A bulk exciton with Rashba coupling in both bands

In effective atomic units, H = ½p² + 0.75(σ_xp_y − σ_yp_x) − 0.1(τ_xp_y − τ_yp_x) − 1/r describes the relative motion at zero total momentum, with Pauli matrices σ and τ for the two carriers and no exchange. Enclose E, the lowest level with J_z = L_z + (σ_z + τ_z)/2 = 0, even parity under x → −x combined with σ_xτ_x and odd parity in z, in the 3D continuum.

Bounds are rounded outwards (lower ones down, upper ones up), and each ε up to which W ≥ 0 is proved is rounded down. Gaps and percentages come from the printed numbers.

The mirror parity makes the two helicities equal, so the couplings add. Without the attraction, H₀ has in this sector the lowest band ½p² − √((0.65p_y)² + (0.65p_x)²). Its minimum is at |p| = 0.65, where the energy is E₀ = −0.65²/2 = −0.21125. Below, a label (m, spin) stands for its normalized projection on the mirror sector.

Absorbing the coupling into a matrix gauge field costs at most (0.7225 + 0.7225)/2, so the diamagnetic inequality in z > 0 gives E ≥ −0.125 − 0.7225 = −0.8475. Giving 0.215p² to the attraction puts its lowest level in this sector, n = 2, at −0.125/0.43. Then the band of H₀ − 0.215p² starts at −0.65²/1.14 = −169/456. Together, E ≥ −0.6614. From above, the trial function r e^(−λr) with nℓ, m, spin = 2p, 0, ↑↓ has ⟨H⟩ = 0.5λ² − 0.5λ, and λ = 0.5 gives E ≤ −0.125.

To prove E ≥ ε, show that H − ε has no negative eigenvalue. For a share t of the kinetic energy, write H − ε = [t(p² + λ²)/2 − 1/r] + W. The bracket is diagonal in the Sturmians, which are Coulomb functions with the common exponent λ and ⟨1/r⟩ = 1. Its entries are tλn − 1, with n = radial nodes + ℓ + 1, so only the first few are negative. If W ≥ 0, then W ≥ WP(PWP)⁻¹PW for any projector P (Aronszajn), and with P on a few Sturmians that leaves a finite matrix. For one function φ, with w = ⟨s, Wφ⟩ on each Sturmian s, the determinant changes sign, so that one negative eigenvalue is lifted, if ⟨φ, Wφ⟩ + Σw²/(tλn − 1) < 0. Sturmians left out of a table have w = 0.

Take t = 0.38, λ = 1 and ε = −0.55. Then the band of H₀ − 0.19p² starts at −0.65²/1.24 = −169/496. That is at least ε + tλ²/2 = −0.36, so W ≥ 0. For the single Sturmian φ with nℓ, m, spin = 2p, 0, ↑↓,
  Wφ = [1.24/r + 0.05 + 0.75(σ_xp_y − σ_yp_x) − 0.1(τ_xp_y − τ_yp_x)]φ.
The table has each operator's element between s and φ at λ = 1. By scaling, w is their sum with the weights 0.05, 0.75 and −0.1, plus 1.24 for s = φ.
s (nℓ, m, spin) | overlap | σ_xp_y − σ_yp_x | τ_xp_y − τ_yp_x | w | tλn − 1 | w²/(tλn − 1)
2p, 0, ↑↓ | 2 | 0 | 0 | 1.340 | −0.24 | −7.482
3p, 0, ↑↓ | −1 | 0 | 0 | −0.05000 | 0.14 | 0.01786
3d, 1, ↓↓ | 0 | −√2 | −√2 | −0.9192 | 0.14 | 6.035
The last column and ⟨φ, Wφ⟩ = 1.340 add up to −0.089 < 0. That lifts the bracket's only negative entry, so E ≥ −0.55.

Now P takes all Sturmians with n ≤ N. The upper bound is Rayleigh–Ritz's in the same shells, with its own λ, and both are checked in interval arithmetic.
N | functions | λ | t | lower | upper | gap/binding | seconds, given λ
2 | 1 | 1 | 0.38 | −0.55 | −0.12 | 2.4 | 0.007
3 | 3 | 0.95 | 0.33 | −0.465 | −0.320 | 0.81 | 0.008
4 | 6 | 0.9 | 0.3 | −0.424 | −0.362 | 0.35 | 0.008
6 | 15 | 0.9 | 0.26 | −0.3940 | −0.3865 | 0.042 | 0.008
8 | 28 | 0.9 | 0.259 | −0.39003 | −0.38942 | 0.0034 | 0.01
11 | 55 | 0.9 | 0.258 | −0.3897381 | −0.3897270 | 6.2e-5 | 0.02
15 | 105 | 0.9 | 0.258 | −0.389733219 | −0.389733177 | 2.4e-7 | 0.03
The binding energy obeys 0.178483177 ≤ E₀ − E ≤ 0.178483219, and relative gaps use its lower end. The earlier lower bounds fall short of the best upper one by 256% (diamagnetic inequality), 152% (shared kinetic energy) and 90% (one-function projection).

Perturbation theory from −1/8 adds −0.4225 (ℓ = 2) at second order. Its total, −0.548, is below the best lower bound by 89% of the binding energy.

Keeping only the lowest angular momenta, at N = 11 and the same λ, with t searched afresh:
max ℓ | its weight in ψ at N = 15 (uncertified) | lower | upper
1 | 0.3656 | −0.55 | −0.12
2 | 0.3741 | −0.460 | −0.326
3 | 0.1577 | −0.424 | −0.365
4 | 0.0710 | −0.402 | −0.3824
5 | 0.0215 | −0.3934 | −0.3872

At N = 11 and λ = 0.9, a small t leaves more Sturmians with tλn < 1, and a large t makes W ≥ 0 fail sooner:
t | 1/(tλ) | W ≥ 0 is proved up to ε = | lower
0.03 | 37.0 | −0.2300 | none found
0.06 | 18.5 | −0.2491 | none found
0.1 | 11.1 | −0.2753 | −0.39031
0.258 | 4.31 | −0.3892 | −0.3897381
0.51 | 2.18 | −0.6377 | −0.638

The best Ritz function's moments (uncertified), with the first trial's in brackets, are ⟨1/r⟩ ≈ 0.317 (0.250), ⟨r⟩ ≈ 3.89 (5.00), ⟨σ_xp_y − σ_yp_x⟩ ≈ −0.711 (0), ⟨τ_xp_y − τ_yp_x⟩ ≈ −0.711 (0) and ⟨σ·τ⟩ ≈ 1.00 (1.00).

Other levels, bounded the same way:
sector | level | lower | upper | level − E ≥ | ≤
J_z = 0, even mirror parity, even in z | 1 | −0.84128 | −0.84127 | −0.45155 | −0.45153
J_z = 0, odd mirror parity, even in z | 1 | −1.04546 | −1.04545 | −0.65573 | −0.65571
J_z = 1, even in z | 1 | −0.96764 | −0.96763 | −0.57791 | −0.57789

Varying a factor on the coupling:
factor | E₀ | binding at least | at most
0.3 | −0.01901 | 0.13872 | 0.13873
0.7 | −0.1035 | 0.16441 | 0.16442
1 | −0.21125 | 0.17848 | 0.17849
1.4 | −0.4141 | 0.19130 | 0.19131